Torsional levels of cyclopropanecarbaldehyde

Let φ be the H–C–C–O dihedral angle of cyclopropanecarbaldehyde (SMILES O=CC1CC1). In cm⁻¹, on 2π-periodic functions,

H = −F d²/dφ² + V, F = 2.41, V = 1106 + 239 cos φ − 1077 cos 2φ − 192 cos 3φ + 18 cos 4φ.

V was fitted to MP2/def2-TZVP energies along a relaxed scan (rms error 7 cm⁻¹), and F to the inverse reduced moment of inertia; the rounded numbers define H. Let E₀ < E₁ < … be the levels whose states are even in φ. Bound the ground level E₀ and the spacings above it, and find what they prove about the shape of cyclopropanecarbaldehyde. All claims are about this model, not about experiment.

Bounds, including derived ones, the tabulated min U and any figure marked "at least", are rounded outwards (lower ones down, upper ones up). Percentages come from the printed numbers.

Between 0° and 180°, V peaks at 81° (2269.6). The well at 0° has V = 94.000 and V″ = 5509.00, so its harmonic quantum is √(2·2.41·5509.00) = 162.952 and its harmonic ground level 175.476. The well at 180° has V = 0.000 and V″ = 2531.00, so its harmonic quantum is √(2·2.41·2531.00) = 110.451 and its harmonic ground level 55.226.

For any S(φ), Barta's inequality with exp S gives E₀ ≥ min U, where U = V − 2.41(S″ + S′²). A cosine series S makes U a polynomial in cos φ, whose minimum is checked by Sturm's theorem.

S = −19.5 cos φ gives U ≈ 647.80 + 192.00 cos φ − 618.80 cos 2φ − 192.00 cos 3φ + 18.00 cos 4φ, with the minima 47.01 at 0° and 46.99 at 180°.

S = −19.57 cos φ + 0.82 cos 2φ gives a U with the minima 54.741 at 0° and 54.704 at 171°.

S = −24.30054 cos φ + 0.866125 cos 2φ + 0.533163 cos 3φ gives a U with the minima 55.34945 at 0°, 55.34944 at 166° and 55.34944 at 180°.

cosines in S | best min U found | distance to the upper bound 55.354966, relative to the zero-point energy 55.4 | time
1 | 46.9 | 15% | 60 ms
2 | 54.70 | 1.2% | 90 ms
3 | 55.3494 | 0.010% | 200 ms
4 | 55.35477 | 0.00035% | 200 ms

Excited levels need another argument. Keep cos mφ for m ≤ M. Within the omitted waves H ≥ 2.41m², and only the first 4 of them couple back, so a finite matrix bounds every level from below. That floor passes E₁ only from m ≈ √(174.7/2.41) = 8.5. The upper ends are Ritz values, and the results after this table use M = 30.

M | E₀ | E₁ | time
6 | [−181, 77] | [−128, 228] | 7 ms
12 | [52.6, 55.6] | [93, 177] | 10 ms
18 | [55.35487, 55.35502] | [174.684, 174.715] | 10 ms
24 | [55.354965, 55.354966] | [174.704375, 174.704392] | 20 ms
30 | [55.354965, 55.354966] | [174.704382, 174.704383] | 20 ms

In this table Barta's bound with 4 cosines is passed at M = 18. The lowest harmonic level, 55.226, is too low by at least 0.12.

With E₁ in [174.704382, 174.704383], the spacing E₁ − E₀ is 119.34 to 119.35. The same truncation works in the other sector, where the bounds are subtracted before rounding. Among sin mφ, the lowest level is 110.91 to 110.92 above E₀. E₀ is about 2214.2 below the lowest peak, at 81°.

Which levels belong to the well at 0°? A Ritz vector's residual, over the certified distance to the neighbouring levels, bounds the error in any probability (Davis–Kahan), here by 2×10⁻⁵. The weights from 0° to 81°, with its symmetric images, are:

level | energy | weight
E₀ | [55.354965, 55.354966] | ≤ 0.001
E₁ | [174.704382, 174.704383] | ≥ 0.999

So E₁ is the first of these levels to lie mostly in that range, and it is below the well's rim, 2269.6. That conformer of cyclopropanecarbaldehyde is 119.34 to 119.35 cm⁻¹ above the ground level. Against the well at 180°, the minima alone would say 94.00, and the harmonic levels 120.25.

Gaps and ratios use the printed bounds unless stated. Intermediate decimals and uncertified values are each rounded from full precision, but the harmonic levels and the differences between wells use the printed ones.